Delsarte–Yudin and Cohn–Woo three-point bounds for 25 particles on the sphere S⁵ with the exponential repulsion exp(−1.5r)

N = 25 classical particles lie on the unit sphere in ℝ⁶, and r is the chord between two. The energy E sums exp(−1.5r) over all 300 pairs, and E₀ is its minimum.

Bounds are rounded outwards (lower ones down, upper ones up). The percentages that pairs and triples leave or close come from the printed bounds.

Write exp(−1.5r) as f(t), with t = x·y = 1 − r²/2. The zonal polynomials of S⁵ are P₁ = t, P₂ = (6t² − 1)/5, P₃ = (8t³ − 3t)/5, P₄ = (80t⁴ − 48t² + 3)/35, … By the addition theorem, each structure factor S_k = 1 + (2/25) Σ_pairs P_k(t) is a sum of squares. For h = Σ c_k P_k,
E = 312.5 c₀ − 12.5 h(1) + Σ_pairs (f − h) + 12.5 Σ_(k≥1) c_k S_k,
so E₀ ≥ 312.5 c₀ − 12.5 h(1) if h ≤ f and c₁, c₂, … ≥ 0.

Where should h touch f? The uniform moments are ⟨t^j⟩ = 0, 1/6, 0, 1/16, … If S₁ to S_m vanished, a particle's 24 partners would have Σ t^j = 25⟨t^j⟩ − 1 = −1, 19/6, −1, 9/16, … up to j = m. Rule m, the Gauss or Radau quadrature for these sums, puts w partners at each root t of a polynomial. As f's derivatives are nonnegative, its Hermite interpolant there is an h ≤ f. Each has c_k ≥ 0, and proves E₀ ≥ 12.5 Σ w f. The last column is the rule's own 1 + Σ w P_(m+1)(t), which no real configuration can make negative. All entries are calculated from the unrounded t and w.
m | polynomial | t (w) | f(t) | lower bound | S_(m+1)
1 | 24t + 1 | −1/24 (24) | 0.1147 | 34.42 | −3.8
2 | (t + 1)(138t − 13) | −1 (2.98), 0.094 (21.02) | 0.04979, 0.1328 | 36.74 | −3.1
3 | 108t² + 30t − 13 | −0.513 (8.88), 0.235 (15.12) | 0.07361, 0.1564 | 37.7241 | 0.22
At m = 4 the rule needs w = −0.29 at t = −1. Rule 3 has S₅ = 2.4, S₆ = 1.5, S₇ = 0.032, S₈ = 0.87, S₉ = 1.3, and nothing negative up to k = 16, so by duality those degrees add nothing.

For an explicit h of degree 3, round the nodes to −0.5, −0.5, 0.2, 0.2 (doubled where h is tangent). Calculated unrounded and shown to 6 decimals, f's divided differences are
order 0: 0.074417, 0.074417, 0.149963, 0.149963
order 1: 0.064447, 0.107923, 0.177834
order 2: 0.06211, 0.099873
order 3: 0.053947
h = 0.074417 + 0.064447(t + 0.5) + 0.06211(t + 0.5)² + 0.053947(t + 0.5)²(t − 0.2)
= 0.11947 + 0.129254t + 0.105267t² + 0.053947t³
= 0.137015 + 0.149484 P₁ + 0.087723 P₂ + 0.033717 P₃.
Here f − h = (t + 0.5)²(t − 0.2)² f⁽⁴⁾(ξ)/24 ≥ 0, h(1) = 0.40794 and E₀ ≥ 37.717.

Could real particles follow rule 3? Call its shells A, B. The polynomials ℓ_a = Σ ℓ_ak P_k that are 1 on shell a and 0 on the others are 0.3142 − 1.3379 P₁, 0.6858 + 1.3379 P₁. Sums of their products would be uniform averages, so a pair in shell c, at t, would carry 25 Σ ℓ_ak ℓ_bk P_k(t)/n_k − ℓ_a(1)δ_bc − ℓ_b(1)δ_ac triangles with the other sides a and b, where n_k = 1, 6 counts harmonics. The table uses the unrounded t and ℓ.
ab on c | Gram determinant | count
AA on A | −0.058 | 0.692
AB on A | 0.543 | 7.186
BB on A | 0.57 | 7.936
AA on B | 0.543 | 4.219
AB on B | 0.57 | 4.659
BB on B | 0.86 | 9.463
The count is positive, although a negative determinant forbids the triangle, for AA on A. About one particle, each of its B partners would see others at azimuthal cosines −0.601 (×4.659), 0.19 (×9.463), so (from the unrounded values) their structure factors on S⁴ would start 0, 0, 0.1, 0.85, 2.43, 0.85.

For three distinct particles x, y, z let u = x·y, v = x·z, p = y·z − uv and q = (1 − u²)(1 − v²). The zonal polynomials of the azimuths about x become Q₀ = 1, Q₁ = p, Q₂ = (5p² − q)/4, Q₃ = (7p³ − 3pq)/4, Q₄ = (21p⁴ − 14p²q + q²)/8, Q₅ = (33p⁵ − 30p³q + 5pq²)/8, … Averaged over triples, M_k[i, j] = 23⟨u^i v^j Q_k⟩ + ⟨u^(i+j) (1 − u²)^k⟩ is positive semidefinite, by the same addition theorem, and the Gram determinant requires q ≥ p². A semidefinite program adds this up to total degree D, and interval arithmetic verifies its bound.
D | moments | nearest shells t (w) with w > 0.06, uncertified | lower bound | seconds
6 | 22 | −0.51 (8.9), 0.23 (15.1) | no gain | 0.3
8 | 40 | −0.51 (8.9), 0.23 (15.1) | no gain | 0.4
10 | 66 | −0.65 (0.5), −0.5 (8.4), 0.02 (0.3), 0.24 (14.8) | 37.7297 | 1.1
12 | 101 | −0.69 (0.2), −0.51 (8.4), −0.29 (0.5), 0.18 (1.1), 0.24 (13.9) | 37.7305 | 5.7
14 | 146 | …, −0.55 (3), −0.49 (5.7), −0.16 (0.2), 0.24 (14.9), 0.33 (0.1) | 37.7309 | 8.7
16 | 203 | −0.61 (1), −0.5 (7.8), −0.22 (0.2), 0.17 (0.6), 0.24 (14.4) | 37.7313 | 26

The best of 1000 numerical descents has, numerically, 5 kinds of site (9 + 6 + 6 + 3 + 1), with t from −0.722 to 0.346. Its verified energy gives 37.7313 ≤ E₀ ≤ 37.7835. Random positions average 42.558, so the correlation energy (the amount that the upper bound saves) is 4.775. Pairs alone leave 1.2% of the correlation energy. Triples close 0% of that at D = 6, 0% at D = 8, 9.4% at D = 10, 10.8% at D = 12, 11.4% at D = 14 and 12.1% at D = 16, leaving 1.1%.

At D = 10 the gain over pairs (uncertified) falls to under 1% without q ≥ p², 94% without M₀, 27% without M₁ and under 1% without M₂. It stays above 95% without any one of M₃, M₄ and M₅. At D = 16, S₁ to S₅ are 0, 0, 0.0023, 0.25, 2.3 in the relaxed optimum (where 0 means under 10⁻⁴) and 4.4×10⁻⁸, 0.0053, 0.062, 0.29, 2.2 in the trial. On the trial, the certificate's slack comes from penalized triangles (37%), M₂ (33%), M₃ (14%), M₁ (11%) and smaller terms (5%). No pair's slack can exceed the gap, so interval bounds on it show that a ground state has every r ≥ 0.15.